Critical couplings of the tail 1/r⁴ with interior 1/r, from Birman–Schwinger traces

In the continuum in three dimensions, H = −∇² − g v(r) (ħ = 1, mass ½), with v(r) = 1/r for r < 1 and v(r) = 1/r⁴ beyond. Bound states with ℓ = 0 appear at couplings g₁ < g₂ < …. Bound the first two from the sums Tₙ = Σⱼ gⱼ⁻ⁿ, then repeat for ℓ = 1 and for ℓ = 2.

Bounds are rounded outwards (lower ones down, upper ones up). Percentages come from the printed numbers.

At zero energy and r < 1 the radial function is f, with f″ + 2f′/r = −g v f and f(0) = 1, and for r > 1 the decaying radial function is h/r, with h″ = −g v h and h(∞) = 1. They match when the Jost function D(g) = f h + (f′h − f h′), at r = 1, vanishes. In f = Σ(−g)ⁿfₙ and h = Σ(−g)ⁿhₙ, each order multiplies by v and then turns r^p into r^(p+2)/((p + 2)(p + 3)) inside, and r^(−p) into r^(2−p)/((p − 2)(p − 1)) outside. With D = Σ(−g)ⁿdₙ:

f₁ = r/2 and h₁ = 1/(6r²), so at r = 1, f₁ = 1/2, f₁′ = 1/2, h₁′ = −1/3
d₁ = 1 + 1/2 = 3/2 = 1.5
f₂ = r²/12 and h₂ = 1/(120r⁴), so at r = 1, f₂ = 1/12, f₂′ = 1/6, h₂′ = −1/30
d₂ = 1/4 + 1/3 + 1/24 = 5/8 = 0.625
f₃ = r³/144 and h₃ = 1/(5040r⁶), so at r = 1, f₃ = 1/144, f₃′ = 1/48, h₃′ = −1/840
d₃ = 1/36 + 5/72 + 1/40 + 1/720 = 89/720 ≈ 0.1236111
d₄ = 193/13440, d₅ = 1331/1209600, d₆ = 28673/479001600

Decimals are shown rounded, and later steps use unrounded values. D is the determinant Π(1 − g/gⱼ) of a positive kernel, so T₁ = d₁, T₂ = d₁T₁ − 2d₂, and so on by Newton's identities:

T₂ = 9/4 − 5/4 = 1
T₃ = 3/2 − 15/16 + 89/240 = 14/15 ≈ 0.9333333
T₄ = 7/5 − 5/8 + 89/480 − 193/3360 = 1517/1680 ≈ 0.9029762
T₅ ≈ 0.8787037, T₆ ≈ 0.8559971

Positivity means Tₙ^(−1/n) < g₁ < Tₙ₋₁/Tₙ. By Bonferroni's inequalities, the first zero of D cut off at order n is a lower bound for odd n and an upper one for even n. A validated node count gives 1.02626413 < g₁ < 1.02626414, and brackets give each printed bound's relative error, from the middle of that interval.

n | Tₙ^(−1/n) | Tₙ₋₁/Tₙ | zero at order n
1 | 0.66 (36%) | none | 0.66 (36%)
2 | 1.000 (2.6%) | 1.50 (46%) | none
3 | 1.0232 (0.30%) | 1.072 (4.5%) | 1.002 (2.4%)
4 | 1.02584 (0.041%) | 1.0337 (0.72%) | 1.0285 (0.22%)
5 | 1.026198 (0.0064%) | 1.0277 (0.14%) | 1.02614 (0.012%)
6 | 1.026253 (0.0011%) | 1.02653 (0.026%) | 1.0262693 (0.00050%)

Four traces also define a 2×2 Ritz problem, (T₁ − gT₂)(T₃ − gT₄) = (T₂ − gT₃)², or g² − (21225/1606)g + 10080/803 = 0. Its roots G₁ ≈ 1.03011 and G₂ ≈ 12.186 give g₁ ≤ 1.0302, 1.9 times closer than T₃/T₄, and g₂ ≤ 12.19. Taking G₂⁻⁴ ≈ 0.0000453 out of T₄ raises that trace's bound from 1.025843 to g₁ ≥ 1.025855, which removes 2.8% of its error. Taking G₁⁻² ≈ 0.94239 out of T₂ gives g₂ ≥ 4.16, which is 19% below the node count's g₂ ≈ 5.1574.

For ℓ = 1, the divisors are (p + 2)(p + 5) and (p − 2)(p + 1), and D = f h + (f′h − f h′)/3:
f₁ = r/4 and h₁ = 1/(10r²), so at r = 1, f₁ = 1/4, f₁′ = 1/4, h₁′ = −1/5
d₁ = 1/3 + 1/6 = 1/2 = 0.5
f₂ = r²/40 and h₂ = 1/(280r⁴), so at r = 1, f₂ = 1/40, f₂′ = 1/20, h₂′ = −1/70
d₂ = 1/24 + 1/20 + 1/120 = 1/10 = 0.1
f₃ = r³/720 and h₃ = 1/(15120r⁶), so at r = 1, f₃ = 1/720, f₃′ = 1/240, h₃′ = −1/2520
d₃ = 1/360 + 7/1200 + 1/420 + 1/5040 = 47/4200 ≈ 0.01119048
d₄ = 491/604800
T₂ = 1/4 − 1/5 = 1/20 = 0.05
T₃ = 1/40 − 1/20 + 47/1400 = 3/350 ≈ 0.008571429
T₄ = 3/700 − 1/200 + 47/8400 − 491/151200 = 247/151200 ≈ 0.001633598
Then g² − (41090/869)g + 189000/869 = 0, so 4.974 ≤ g₁ ≤ 5.17 and, from T₃, 9.1 ≤ g₂ ≤ 42.2.

For ℓ = 2, the divisors are (p + 2)(p + 7) and (p − 2)(p + 3), and D = f h + (f′h − f h′)/5:
f₁ = r/6 and h₁ = 1/(14r²), so at r = 1, f₁ = 1/6, f₁′ = 1/6, h₁′ = −1/7
d₁ = 1/5 + 1/10 = 3/10 = 0.3
f₂ = r²/84 and h₂ = 1/(504r⁴), so at r = 1, f₂ = 1/84, f₂′ = 1/42, h₂′ = −1/126
d₂ = 1/60 + 2/105 + 1/280 = 11/280 ≈ 0.03928571
f₃ = r³/2016 and h₃ = 1/(33264r⁶), so at r = 1, f₃ = 1/2016, f₃′ = 1/672, h₃′ = −1/5544
d₃ = 1/1260 + 3/1960 + 1/1512 + 1/15120 = 323/105840 ≈ 0.003051776
d₄ = 83/517440
T₂ = 9/100 − 11/140 = 2/175 ≈ 0.01142857
T₃ = 3/875 − 33/2800 + 323/35280 = 44/55125 ≈ 0.0007981859
T₄ = 22/91875 − 11/24500 + 323/352800 − 83/129360 = 6247/97020000 ≈ 0.00006438879
Then g² − (872361/8452)g + 2328480/2113 = 0, so 11.16 ≤ g₁ ≤ 12.10 and, from T₃, 16.2 ≤ g₂ ≤ 91.2.

In these two cases node counts give g₁ ≈ 5.0062 and 11.356, and g₂ ≈ 12.862 and 23.173, so g₂/g₁ goes from 5.03 to 2.57 and 2.04. Bargmann's 1/T₁ now falls short of g₁ by 60% and 71%, and T₂^(−1/2) by 11% and 18%. These intervals don't order the second ℓ = 0 level and the first ℓ = 2 level, which the node count puts at g ≈ 5.1574 and 11.356.